Cutting a 12-site piece of the triangular lattice into fragments: lower bounds in the extended Hubbard model

The sites, with one orbital each, lie on a triangular grid:

         1
       2   3
 4   5   6   7   8
   9      10
        11  12

The 18 nearest-neighbour bonds are 1–2–3, 4–5–6–7–8, 10–11–12, 1–3, 2–5, 2–6, 3–6, 3–7, 4–9, 5–9, 6–10, 7–10 and 10–12. The Hamiltonian is H = −t Σ hᵢⱼ + U Σ nᵢ↑nᵢ↓ + V Σ (nᵢ − 1)(nⱼ − 1), where hᵢⱼ = Σσ (c†ᵢσ cⱼσ + h.c.) hops along a bond. Here t = −1, U = 12 and V = 3 on the bonds, so energies are in units of |t|.

We bound E₀, the lowest energy of this finite lattice model with 10 electrons, using interacting pieces of at most six sites.

Bounds are rounded outwards (lower ones down, upper ones up, after a tiny safety margin that can shift even round values). Gaps and percentages come from the printed numbers.

From above, the best determinant found, with Sᶻ = 2, gives −6.377 and a Lanczos vector of spin 2 over 627,264 determinants gives E₀ ≤ −7.635, with a hopping energy of −9.88. For a lower bound, put xᵢ = nᵢ − 1 and qᵢ = xᵢ²/2. Since Σxᵢ = −2, the on-site terms equal 12Σqᵢ − 12, and any multiple μ(Σxᵢ + 2) can be subtracted. If H is cut into pieces, E₀ is at least the sum of their lowest eigenvalues, each taken over all electron numbers N and spins S (Anderson's bound).

Start with the bonds. Each term is shared equally among those of the 18 pieces that contain it. Here μ = −6.6, which leaves a constant of 1.2. Like pieces share a row.

piece | how many | N, S | energy ≥
h₁₂ + 6q₁ + 3q₂ + 3.3x₁ + 1.65x₂ + 3x₁x₂ | 6 | 2, 0 | −1.7015
h₂₃ + 3(q₂ + q₃) + 1.65(x₂ + x₃) + 3x₂x₃ | 4 | 2, 0 | −2.0001
h₂₆ + 3q₂ + 2.4q₆ + 1.65x₂ + 1.32x₆ + 3x₂x₆ | 5 | 2, 0 | −2.1869
h₄₉ + 6(q₄ + q₉) + 3.3(x₄ + x₉) + 3x₄x₉ | 2 | 1, 1/2 | −1.3001
h₇₈ + 3q₇ + 12q₈ + 1.65x₇ + 6.6x₈ + 3x₇x₈ | 1 | 2, 0 | −1.7352

So E₀ ≥ 1.2 − 6×1.7015 − 4×2.0001 − 5×2.1869 − 2×1.3001 − 1.7352 = −32.2793. The pieces' ground states disagree: ⟨q₂⟩ is 0.239 in {1, 2} but 0.276 in {2, 6} (the symmetry-averaged trial state has 0.119). Moving a little of a term to the piece where it contributes the higher energy raises the sum.

The next table tunes the shares, then adds a free-electron piece that spans the whole graph (its minimum is −Σ|one-electron levels|), and then lets overlapping pieces trade terms Sᵢ·Sⱼ, xᵢxⱼ and longer hops that cancel in the sum. Each entry has its own tuned μ. A piece that lies inside a larger one is dropped.

pieces | how many | sites in each | equal | tuned | free piece | trades | gap/hopping energy | seconds
bonds | 18 | 2 | −32.28 | −30.58 | −15.82 | −15.82 | 83% | 2.0
stars (a site and its neighbours) | 6 | 5–6 | −11.94 | −9.04 | −9.04 | −8.92 | 13% | 12
connected triples | 31 | 3 | −20.79 | −11.38 | −11.07 | −11.05 | 35% | 9.3
connected sets of four | 57 | 4 | −19.23 | −10.01 | −10.01 | −9.79 | 22% | 140

For the stars, the three steps remove 67%, 0% and 3% of the equal shares' gap.

Here is a whole certificate on the stars, with the shares from the column “tuned” rounded. Here μ = −4.85, which leaves a constant of −2.3. A piece's slack is its mean in the trial state less its bound.

piece | copies | N, S | energy ≥ | slack
0.7h₁₂ + 0.8h₁₃ + 0.6h₂₃ + 0.35h₂₅ + 0.45h₂₆ + 0.2h₃₆ + 0.3h₅₆ + 8.9q₁ + 7.6q₂ + 4.2q₃ + 0.65q₅ + 0.85q₆ + 3.6x₁ + 2.95x₂ + 1.65x₃ + 0.3x₅ + 0.2x₆ + 3.05x₁x₂ + 1.7x₁x₃ + 1.75x₂x₃ + 0.75x₂x₅ + 0.5x₃x₆ − 0.45x₅x₆ | 1 | 5, 1/2 | −1.256 | 0.291
0.3h₁₂ + 0.2(h₁₃ + h₂₃) + 0.05(h₂₆ + h₆₇) + 0.1(h₃₆ + h₃₇) + 3.1q₁ + 1.1q₂ + 2.45q₃ + 0.15q₆ + 0.1q₇ + 1.25x₁ + 0.4x₂ + 0.95x₃ + 0.05(x₆ + x₇) − 0.05x₁x₂ + 1.3x₁x₃ + 0.4x₂x₃ + 0.05x₃x₆ + 0.15x₃x₇ − 0.1x₆x₇ | 1 | 3, 1/2 | −0.363 | 0.083
0.2h₂₃ + 0.4h₂₅ + 0.5(h₂₆ + h₅₆ + h₆₇) + 0.55(h₃₆ + h₆,₁₀) + 0.3h₃₇ + 0.35h₇,₁₀ + 2.2q₂ + 2.8q₃ + 1.45q₅ + 8.9q₆ + 1.8q₇ + 1.35q₁₀ + 1.2x₂ + 1.3x₃ + 0.95x₅ + 3.9x₆ + 1.05x₇ + 0.8x₁₀ + 0.85x₂x₃ + 0.4x₂x₅ + 2.3x₂x₆ + 2.45x₃x₆ + 0.8x₃x₇ + 2.1x₅x₆ + 2.05x₆x₇ + 1.85x₆x₁₀ + 0.3x₇x₁₀ | 1 | 5, 1/2 | −1.862 | 0.457
0.25h₂₅ + h₄₅ + h₄₉ + h₅₉ + 0.2h₅₆ + 1.1q₂ + 12(q₄ + q₉) + 9.9q₅ + 0.65q₆ + 0.3x₂ + 4.85(x₄ + x₉) + 3.6x₅ + 0.25x₆ + 1.85x₂x₅ + 0.7x₂x₆ + 3(x₄x₅ + x₄x₉ + x₅x₉) + 1.35x₅x₆ | 1 | 5, 3/2 | −1.061 | 0.193
0.15h₃₆ + 0.6h₃₇ + 0.45h₆₇ + 0.1h₆,₁₀ + h₇₈ + 0.5h₇,₁₀ + 2.55q₃ + 1.15q₆ + 9.85q₇ + 12q₈ + 1.4q₁₀ + 0.95x₃ + 0.4x₆ + 3.55x₇ + 4.85x₈ + 0.55x₁₀ + 2.05x₃x₇ + 0.95x₆x₇ + 0.55x₆x₁₀ + 3x₇x₈ + 1.7x₇x₁₀ | 1 | 4, 0 | −1.063 | 0.234
0.35h₆,₁₀ + 0.15h₇,₁₀ + h₁₀,₁₁ + h₁₀,₁₂ + h₁₁,₁₂ + 0.3q₆ + 0.25q₇ + 9.25q₁₀ + 12(q₁₁ + q₁₂) + 0.05x₆ + 0.2x₇ + 3.5x₁₀ + 4.85(x₁₁ + x₁₂) + 0.1x₆x₇ + 0.6x₆x₁₀ + x₇x₁₀ + 3(x₁₀x₁₁ + x₁₀x₁₂ + x₁₁x₁₂) | 1 | 5, 1/2 | −1.193 | 0.204

So E₀ ≥ −2.3 − 1.256 − 0.363 − 1.862 − 1.061 − 1.063 − 1.193 = −9.098. The slacks add up to 1.462, which is this certificate's gap up to rounding, and 31% of that lies in the piece on {2, 3, 5, 6, 7, 10}. The best entry in the table of all the cuts gives −8.92 ≤ E₀ ≤ −7.635.